Young-diagram inequalities for the SU(3) bond-alternating diamond chain

For each n ∈ ℤ, the sites aₙ, bₙ and cₙ have three states (colours), P swaps two sites, and

H = Σₙ [−4 [P(aₙ, bₙ) + P(aₙ, cₙ)] + 3 [P(bₙ, aₙ₊₁) + P(cₙ, aₙ₊₁)] + 4 P(bₙ, cₙ)].

Bound the ground-state energy per cell, e, in exact rationals.

Bounds and percentage ranges are rounded outwards (lower ends down, upper ends up), but values after ≈ are rounded to the nearest. The gap and percentages come from the printed bounds.

Averaged over n, let x = ⟨P(aₙ, bₙ) + P(aₙ, cₙ)⟩/2, y = ⟨P(bₙ, aₙ₊₁) + P(cₙ, aₙ₊₁)⟩/2 and z = ⟨P(bₙ, cₙ)⟩, so that e = −8x + 6y + 4z. A block here is two groups of sites, with one coupling inside each and one between them. The sum P(A) of all swaps in a group equals Σ(column − row) over the boxes of its Young diagram, which has at most three rows and is written by row lengths. The swaps across are P(A; B) = P(A ∪ B) − P(A) − P(B), and α⊗β → γ gives the diagrams of A, B and A ∪ B. A block's lowest level, averaged over its images under the lattice's symmetries, is a linear inequality on the means, and a linear program combines these.

Single bonds give x ≤ 1, y ≥ −1 and z ≥ −1, so e ≥ −8 − 6 − 4 = −18.

Blocks of three sites:
- −2P(b₁, c₁; a₁) + P(b₁, c₁) is least for [11]⊗[1] → [21], at −2(0 + 1) + (−1) = −3, tied with [2]⊗[1] → [3], so −4x + z ≥ −3 (the last optimum had −5).
Then e = 2(−4x + z) + 6y + 2z ≥ −6 − 6 − 2 = −14. An optimal point is x = 1/2, y = −1, z = −1. Such blocks of four, five or six gain nothing in x, y and z alone.

All two-group blocks of up to six among seven consecutive sites (ordered a₁, b₁, c₁, a₂, …), with 11 unknowns, stay at −14.

From above, take products of antisymmetrized blocks. A swap is −1 inside one, and between blocks its mean is the chance of equal colours. Periods of 1, 2, 3 and 4 cells were searched.
- Single sites, repeated every two cells: give colour 1 to a₁, b₁, c₁, colour 2 to a₂, c₂ and colour 3 to b₂. Then x = (3×1 + 0)/4 = 3/4, y = 0 and z = (1 + 0)/2 = 1/2, so e ≤ −4.
- Pairs, repeated every two cells: antisymmetrize b₁c₁ in colours {1, 2} and b₂c₂ in colours {2, 3}; give colour 1 to a₁ and colour 3 to a₂. Then x = 1/2, y = 0 and z = −1, so e ≤ −8.
- Up to three sites, repeated every cell: antisymmetrize b₁c₁a₂ in a singlet. Then x = 1/3, y = −1 and z = −1, so e ≤ −38/3 ≈ −12.6667.

Numerically, weighted clusters of 9 sites certify e ≥ −13.1849 (0.9 s for the best cluster tried), and a matrix-product state of bond dimension 32 certifies e ≤ −13.1818 (1 s). The gap between the rational bounds −14 and −38/3 is 1.33, about 9.6% of the best upper bound's depth below the infinite-temperature energy of 2/3. By the numerical bounds, the rational lower bound's own error is 61 to 62% of that gap.

The matrix-product state has x = 0.439, y = −0.945 and z = −1.000 (uncertified). Its excess over −14 is the sum of each inequality's slack times its multiplier:

inequality | slack | multiplier | product
−4x + z ≥ −3 | 0.244 | 2 | 0.488
y ≥ −1 | 0.055 | 6 | 0.330
z ≥ −1 | 0.000 | 2 | 0.000

These products, from the rounded means, add up to 0.818.

With coupling J on the z bonds, e = −8x + 6y + Jz. Other blocks then matter too:
- 2P(b₁, c₁; a₂) − P(b₁, c₁) is least for [11]⊗[1] → [111], at 2(−3 + 1) − (−1) = −3, tied with [2]⊗[1] → [21], so 4y − z ≥ −3.

J | optimal x, y, z | e ≥
0 to 1/2 | 1, −1/2, 1 | −11 + J
1/2 to 16 | 1/2, −1, −1 | −10 − J